Whole electrons as constraints: cyanogen (NCCN) as the C1–N1 bond stretches, (8e, 8o)

The model geometry is linear, with these bond lengths in Å: C1–N1, C2–N2 1.15; C1–C2 1.38. From there C1–N1 is set to r = 1.15, 2.3, 2.9 and 3.7 Å, the pieces moving rigidly. At each point H is the Coulomb Hamiltonian of 8 electrons in the 8 active orbitals of a ¹A₁ CASSCF/cc-pVDZ solution, with 9 inner orbitals (7 a₁, 1 b₁, 1 b₂) kept full. This finite model is defined by its integrals in double precision, and its lower bounds say nothing about the continuum.

The active orbitals are rotated to diagonalize their Löwdin population on one side of the bond, A (N1), assigned to A if that exceeds ½, and made natural within each side. At 3.7 Å, A has orbitals 1, 2 and 3 of these (C2v labels):
1 (b₁): N1 2pπ
2 (b₂): N1 2pπ
3 (a₁): N1 2pσ
4 (a₁): σ(C1–C2); C2 2p 32%, C1 2s 32%, C2 2s 18%
5 (a₁): σ on C1; C1 2s 49%, C1 2p 49%
6 (b₁): C1 2pπ
7 (b₂): C1 2pπ
8 (a₁): σ*(C1–C2); C1 2p 33%, C2 2s 29%, C1 2s 18%

E(r) is H's lowest singlet eigenvalue, in millihartree (mEh) from −184.745 hartree, and the stretching energy is E(3.7 Å) − E(1.15 Å). Do the density-matrix lower bounds share out fractions of an electron, and what does it buy to forbid that?

Energy bounds are rounded outwards (lower ones down, upper ones up). The gaps and percentages that follow come from the printed numbers.

⟨H⟩ is linear in the one- and two-electron density matrices (the moments), so its minimum under conditions that every state obeys is a lower bound, here certified in interval arithmetic. The minimizing moments are called the optimum. With annihilators a, occupations n = a†a and their total N, ⟨B†B⟩ ≥ 0 for any linear combination B of monomials aa (D), a†a† (Q) or a†a (G). For aaa (T1) or a†aa (T2), the three-electron terms cancel in ⟨B†B + BB†⟩ ≥ 0. The moments are spin-invariant, and obey the sum rules ⟨X(N − 8)⟩ = ⟨XS_z⟩ = 0 for X = 1 or a†a.

A count K, meaning a sum of occupations with integer coefficients, has integer eigenvalues, so ⟨(K − j)(K − j − 1)⟩ ≥ 0 for every whole j. This cut is linear in the moments. It says that if ⟨K⟩ has the fractional part f, then K's variance is at least f(1 − f), where G only asks for 0.

Full CI gives a numerically exact trial state Ψ, and a stretching energy of 325.446 mEh. Each lower bound below is followed by its gap to the trial energy, as a share of that. N_A counts the active electrons on A, and is listed by its mean and variance (rounded and uncertified). A ! marks a variance that no state could have.
r | E ≤ | N_A in Ψ | E ≥ by DQG | its N_A | E ≥ by DQG+T1+T2 | its N_A
1.15 Å | 0.400 | 3.208, 0.821 | −12.59 (4.0%) | 3.210, 0.784 | −0.515 (0.28%) | 3.208, 0.813
2.3 Å | 308.839 | 2.972, 0.115 | 287.5 (6.6%) | 2.963, 0.116 | 307.225 (0.50%) | 2.971, 0.115
2.9 Å | 323.824 | 2.991, 0.017 | 315.93 (2.4%) | 2.977, 0.022 | 323.671 (0.047%) | 2.991, 0.017
3.7 Å | 325.846 | 2.999, 0.001 | 322.12 (1.1%) | 2.996, 0.002 ! | 325.812 (0.010%) | 2.999, 0.001
So at 3.7 Å, DQG shares the charge between the sides as no state or mixture of states could.

At 3.7 Å, Ψ has the leading weights |11121110⟩ 0.991, |11101112⟩ 0.0036, |11111111⟩ 0.0031, |11022110⟩ 0.00091 (digits are occupations), and the mean occupations 1.00, 1.00, 1.00, 1.99, 1.00, 1.00, 1.00, 0.01. The DQG optimum has 1.00, 1.00, 1.00, 1.98, 1.01, 1.00, 1.00, 0.02. A search over coefficients 0 and ±1 now adds, at first one at a time, cuts that are violated by over 0.001 (n with no arrow counts both spins). Each line describes the optimum under the cuts above it, only the first few are shown, and a sum marked ≈ was taken before rounding. From DQG, each line's cut is the best of up to six tried, except an opening one for N_A.

From DQG, where E ≥ 322.12:
K = N_A = n₁ + n₂ + n₃ has the mean 2.9955 and the variance 0.0022, below 0.9955×0.0045 = 0.0045 (in Ψ, 2.9992 and 0.0012). Imposing ⟨(K − 2)(K − 3)⟩ ≥ 0 gives E ≥ 322.16, with 1.1% of the gap closed.
K = n₄↑ + n₅ + n₈ − n₂ has the mean 1.0159 and the variance 0.0108, below 0.0159×0.9841 = 0.0156 (in Ψ, 1.0070 and 0.0072). Imposing ⟨(K − 1)(K − 2)⟩ ≥ 0 gains next to nothing.
K = n₂ + n₄↑ + n₅ + n₈ − n₁ has the mean 2.0166 and the variance 0.0086, below 0.0166×0.9834 = 0.0163 (in Ψ, 2.0070 and 0.0073). Imposing ⟨(K − 2)(K − 3)⟩ ≥ 0 gives E ≥ 322.17, with 1.3% of the gap closed so far.
K = n₄↑ + n₅ + n₈ has the mean 2.0167 and the variance 0.0134, below 0.0167×0.9833 = 0.0164 (in Ψ, 2.0070 and 0.0072). Imposing ⟨(K − 2)(K − 3)⟩ ≥ 0 gives E ≥ 322.22, with 2.7% of the gap closed so far.

At 2.3 Å, the orbitals are 1 [N1 2pπ, b₁], 2 [N1 2pπ, b₂], 3 [N1 2pσ, a₁], 4 [σ(C1–C2), a₁], 5 [σ on C1, a₁], 6 [C1 2pπ, b₁], 7 [C1 2pπ, b₂] and 8 [σ*(C1–C2), a₁], with the first 3 on A. Ψ has the leading weights |11121110⟩ 0.859, |11022110⟩ 0.063, |11220110⟩ 0.029, |12022100⟩ 0.0077, and the mean occupations 1.01, 1.01, 0.95, 1.99, 1.05, 0.99, 0.99, 0.01. The DQG optimum has 1.04, 1.04, 0.89, 1.98, 1.13, 0.96, 0.96, 0.02.

From DQG, where E ≥ 287.5:
K = n₁ + n₂ + n₆ + n₇ − n₃ − n₅ − n₈ has the mean 1.941 and the variance 0.024, below 0.941×0.059 = 0.056 (in Ψ, 1.985 and 0.038). Imposing ⟨(K − 1)(K − 2)⟩ ≥ 0 gives E ≥ 287.6, with 0.5% of the gap closed.
K = n₃ + n₄↑ + n₅ + n₈ has the mean 3.028 and the variance 0.013, below 0.028×0.972 = 0.027 (in Ψ, 3.008 and 0.011). Imposing ⟨(K − 3)(K − 4)⟩ ≥ 0 gives E ≥ 287.7, with 0.9% of the gap closed so far.

The lower bounds after up to 44 such cuts each (at most 12 a round), with the share of each gap that the cut for N_A alone closes, and that all of them close (– if the search found none violated by over 0.001 at the start, or there was no gap):
r | DQG and cuts | N_A alone | all cuts | DQG+T1+T2 and cuts | N_A alone | all cuts
1.15 Å | −12.56 (4.0%) | – | 0.2% | −0.515 (0.28%) | – | –
2.3 Å | 287.7 (6.5%) | – | 0.9% | 307.225 (0.50%) | – | –
2.9 Å | 316.09 (2.4%) | – | 2.0% | 323.671 (0.047%) | – | –
3.7 Å | 322.39 (1.1%) | 1.1% (E ≥ 322.16) | 7.2% | 325.812 (0.010%) | – | –

At 3.7 Å, DQG with cuts (6.8 s, the whole search included) is still looser than DQG+T1+T2 without (2.3 s). In this orbital space the stretching energy is at least 322.12 − 0.400 = 321.72 mEh by DQG, and at least 325.812 − 0.400 = 325.412 by DQG+T1+T2.